Relaxation rate of a birth–death process with self-repressed production

A count n = 0, 1, 2, … rises by one at rate b(n) = 2n + 40/(n + 1) (division + self-repressed production) and falls by one at rate d(n) = 0.5n(n + 2) (recombination with an excess partner). Bound the generator's gap Δ, with no cut-off on n.

Bounds are rounded outwards (lower ones down, upper ones up), and the constant B in Hardy's inequality is rounded up. Percentages come from the printed bounds.

For any observable f, the differences f(n+1) − f(n) decay under a tridiagonal matrix whose row n is −d(n), a(n) = b(n) + d(n+1), −b(n+1). Constants drop out, so its lowest level is Δ. A positive trial vector with successive ratios v(n) gives Chen's Barta-type bound Δ ≥ inf κ(n), κ = a(n) − d(n)/v(n−1) − b(n+1)v(n).
With v = 1, κ = (2n³ + 5n² + n + 78)/[2(n + 1)(n + 2)], and runs 19.5, 43/6, 29/6, 4.5, 29/6, 229/42, …. Its least value is at n = 3, so Δ ≥ 9/2.

From π(n+1)/π(n) = b(n)/d(n+1), the equilibrium π runs 0.00051, 0.0137, 0.0751, 0.1736, 0.2315, 0.2117, 0.1470, 0.0827, 0.0393, 0.0162, 0.0059, …, with median 5. Hardy's inequality gives Δ ≥ 1/(4B), where B is the largest product of a tail's probability and the resistance Σ1/(πb) between it and the median. From the unrounded π, the largest on each side are 0.263 × 0.630 for n ≤ 3 and 0.147 × 0.667 for n ≥ 7. So Δ ≥ 1/(4 × 0.166) ≥ 1.50.

To force κ ≥ x, take p(n) = b(n+1)v(n) from the pivots p(n) = a(n) − x − b(n)d(n)/p(n−1):
n | b | d | a | p at x = 5.4, rounded down | at 5.6, up
0 | 40 | 0 | 41.5 | 36.1 | 35.9
1 | 22 | 1.5 | 26 | 19.6 | 19.5
2 | 52/3 | 4 | 149/6 | 15.8 | 15.7
3 | 16 | 7.5 | 28 | 15 | 14.8
4 | 16 | 12 | 33.5 | 15.3 | 15
5 | 50/3 | 17.5 | 122/3 | 16.2 | 15.7
6 | 124/7 | 24 | 689/14 | 17.5 | 16.6
7 | 19 | 31.5 | 59 | 19.4 | 17.4
8 | 184/9 | 40 | 1259/18 | 22.3 | 17.4
9 | 22 | 49.5 | 82 | – | 13.9
10 | 260/11 | 60 | 2093/22 | – | −12.4
As p(8) ≥ b(9), continue with v = 1. Then κ(9 + j) − 5.4 ≥ (10j³ + 241j² + 1751j + 3810)/[10(j + 10)(j + 11)] ≥ 0, so Δ ≥ 5.4. The pivot −12.4 shows that a finite block has a level at or below 5.6, so Δ ≤ 5.6.

The same two tests, with x optimized:
pivots kept | tail v | Δ ≥ | Δ ≤ | width over the best upper bound | seconds
2 | 1 | 4.49 | 24.2 | 359% | 0.09
5 | 1 | 4.80 | 9.29 | 82% | 0.09
7 | 1 | 5.20 | 6.65 | 26% | 0.09
10 | 1 | 5.470 | 5.60 | 2.4% | 0.1
12 | 1 | 5.4902 | 5.505 | 0.27% | 0.1
15 | 1 | 5.49229 | 5.49257 | 0.0051% | 0.1
17 | 1 | 5.49232 | 5.49234 | <0.001% | 0.1

So 5.49232 ≤ Δ ≤ 5.49234, a width of under 0.001% of the upper bound. Hardy reaches 27% of that bound, and v = 1 reaches 82%. The test function n has ⟨b⟩/Var n ≈ 17.2/3.09, about 1.01 times that bound (uncertified).